Order of two Bloch levels at X in a tetragonal lattice with space group P4mm

A particle in the infinite continuum has H = −∇² + V, with

V = −0.4 C₁ − 0.4 C₂ − 0.2 C₃ − 0.3 C₄
C₁ = cos z
C₂ = sin z
C₃ = cos x + cos y
C₄ = cos x cos z + cos y cos z

The coordinates are the phases bᵢ·r of the cell's reciprocal basis, so ∇² = ∂x² + ∂y² + 0.75∂z², with energies in units of ħ²b₁²/2m. Reciprocal vectors G = (h, j, l) have integer entries, and |G|² = h² + j² + 0.75l².

At Bloch vector k = (1/2, 0, 0), sector A is even under (x, y, z) → (x, −y, z), and odd under (−x, y, z). Sector B is even under (−x, y, z) and (−x, −y, z). Bound their lowest levels, E_A and E_B, and Δ = E_B − E_A.

Bounds are rounded outwards (lower ones down, upper ones up), and each term in a sum's upper bound is rounded up. Percentages, and bounds on Δ for this V, come from the printed numbers.

Term by term V ≥ −(0.4×1 + 0.4×1 + 0.2×2 + 0.3×2) = −1.8, and subdividing the cell proves V ≥ v = −1.48.

Sector A has symmetrized waves of kinetic energy 0.25, 1, 1, …, of which seven are needed.

function | kinetic energy t | mean square
f₁ = sin(x/2) | 0.25 | 1/2
f₂ = sin(x/2) sin z | 1 | 1/4
f₃ = sin(x/2) cos z | 1 | 1/4
f₄ = sin(x/2) cos y | 1.25 | 1/4
f₅ = sin(x/2) cos y cos z | 2 | 1/8
f₆ = sin(3x/2) | 2.25 | 1/2
f₇ = sin(3x/2) cos z | 3 | 1/4

C₁f₁ = f₃
C₂f₁ = f₂
C₃f₁ = −(1/2) f₁ + f₄ + (1/2) f₆
C₄f₁ = −(1/2) f₃ + f₅ + (1/2) f₇
Vf₁ = 0.1 f₁ − 0.4 f₂ − 0.25 f₃ − 0.2 f₄ − 0.3 f₅ − 0.1 f₆ − 0.15 f₇

So f₁ has energy θ = 0.25 + 0.1 = 0.35, and squared couplings (after normalization) w₂ = 0.4²/2 = 0.08, w₃ = 0.25²/2 = 0.03125, w₄ = 0.2²/2 = 0.02, w₅ = 0.3²/4 = 0.0225, w₆ = 0.1² = 0.01 and w₇ = 0.15²/2 = 0.01125. W = V − v is nonnegative with mean 1.58 in f₁, so Cauchy–Schwarz gives W ≥ |Wf₁⟩⟨Wf₁|/⟨f₁, Wf₁⟩ (Aronszajn). This rank-one term lifts the lowest level of −∇² + v from −1.23 to at least E, for any E between that and the next level, −0.48, at which Σ w/(t + v − E) ≤ 1.58²/(E + 1.23) − 1.58. At E = −0.54 the left side is 0.11125/0.06 + 0.02/0.31 + 0.0225/1.06 + 0.01/1.31 + 0.01125/2.06 ≤ 1.855 + 0.065 + 0.022 + 0.008 + 0.006 = 1.956 and the right is at least 2.037, so E_A ≥ −0.54. V averages 0.1 in f₂, so f₁ + u f₂ has energy (0.35 − 0.4 u + 0.55 u²)/(1 + 0.5 u²), and u = 0.47 gives E_A ≤ 0.26.

Sector B starts at t = 0.25, 1, 1, …, of which seven are needed.

function | t | mean square
g₁ = cos(x/2) | 0.25 | 1/2
g₂ = cos(x/2) cos z | 1 | 1/4
g₃ = cos(x/2) sin z | 1 | 1/4
g₄ = cos(x/2) cos y | 1.25 | 1/4
g₅ = cos(x/2) cos y cos z | 2 | 1/8
g₆ = cos(3x/2) | 2.25 | 1/2
g₇ = cos(3x/2) cos z | 3 | 1/4

C₁g₁ = g₂
C₂g₁ = g₃
C₃g₁ = (1/2) g₁ + g₄ + (1/2) g₆
C₄g₁ = (1/2) g₂ + g₅ + (1/2) g₇
Vg₁ = −0.1 g₁ − 0.55 g₂ − 0.4 g₃ − 0.2 g₄ − 0.3 g₅ − 0.1 g₆ − 0.15 g₇

Here θ = 0.25 − 0.1 = 0.15, and w₂ = 0.55²/2 = 0.15125, w₃ = 0.4²/2 = 0.08, w₄ = 0.2²/2 = 0.02, w₅ = 0.3²/4 = 0.0225, w₆ = 0.1² = 0.01 and w₇ = 0.15²/2 = 0.01125. Now W has mean 1.38, and E = −0.62 lies between −1.23 and −0.48. The sum is 0.23125/0.14 + 0.02/0.39 + 0.0225/1.14 + 0.01/1.39 + 0.01125/2.14 ≤ 1.652 + 0.052 + 0.020 + 0.008 + 0.006 = 1.738, against 1.38²/0.61 − 1.38 ≥ 1.741, so E_B ≥ −0.62. V averages −0.1 in g₂, so g₁ + u g₂ has energy (0.15 − 0.55 u + 0.45 u²)/(1 + 0.5 u²), and u = 0.6 gives E_B ≤ −0.01.

So far −0.88 ≤ Δ ≤ 0.53, which leaves the order open. Now let P project on a sector's n functions of least kinetic energy, listed above or not. Ritz's upper bound ignores the rest. Schur's lower bound keeps the couplings to them, but lowers V to −1.48 among them. Aronszajn's lowers W = V + 1.48 ≥ 0 to WP(PWP)⁻¹PW, and also bounds the second level, which Temple's inequality needs.

sector | n | Ritz (upper) | Schur | Aronszajn | Temple | (upper − best lower)/splitting | time
A | 1 | 0.35 | −0.61 | −0.54 | no bound | 271% | 2 ms
A | 3 | 0.23 | −0.31 | −0.27 | no bound | 152% | 2 ms
A | 7 | 0.171 | 0.146 | 0.148 | 0.123 | 7.0% | 3 ms
A | 17 | 0.1585 | 0.1573 | 0.1574 | 0.1536 | 0.33% | 3 ms
A | 38 | 0.157677 | 0.157666 | 0.157666 | 0.157579 | 0.0033% | 6 ms
A | 88 | 0.15766759 | 0.15766757 | 0.15766757 | 0.15766751 | 6.1×10⁻⁶% | 16 ms
B | 1 | 0.15 | −0.76 | −0.62 | no bound | 234% | 3 ms
B | 3 | −0.08 | −0.39 | −0.35 | −2.42 | 82% | 3 ms
B | 7 | −0.150 | −0.184 | −0.180 | −0.222 | 9.1% | 3 ms
B | 17 | −0.1697 | −0.1712 | −0.1711 | −0.1758 | 0.43% | 4 ms
B | 38 | −0.170777 | −0.170792 | −0.170792 | −0.170902 | 0.0046% | 6 ms
B | 88 | −0.17078976 | −0.17078978 | −0.17078978 | −0.17078989 | 6.1×10⁻⁶% | 15 ms

Hence −0.32845737 ≤ Δ ≤ −0.32845733, and B is lower. Among all the levels at this k (uncertified), E_A is band 2 and E_B is band 1.

First-order perturbation theory gives Δ = −0.2. Second order gives 0.35 − 0.11125/0.75 − 0.02/1 − 0.0225/1.75 − 0.01/2 − 0.01125/2.75 ≈ 0.1597 for A, which is provably too high, by about 0.62% of |Δ|. For B it gives 0.15 − 0.23125/0.75 − 0.02/1 − 0.0225/1.75 − 0.01/2 − 0.01125/2.75 ≈ −0.2003, which is provably too low, by about 9.0% of |Δ|.

By Hellmann–Feynman, ⟨C⟩ is a level's slope in that term's amplitude. The means in the converged states are uncertified, and the last column is proved.

term | mean in f₁ | in state A | in g₁ | in state B | Δ without the term
C₁ | 0 | 0.33 | 0 | 0.52 | [−0.223, −0.222]
C₂ | 0 | 0.39 | 0 | 0.32 | [−0.345, −0.344]
C₃ | −1/2 | −0.14 | 1/2 | 0.90 | [−0.117, −0.116]
C₄ | 0 | 0.03 | 0 | 0.51 | [−0.200, −0.199]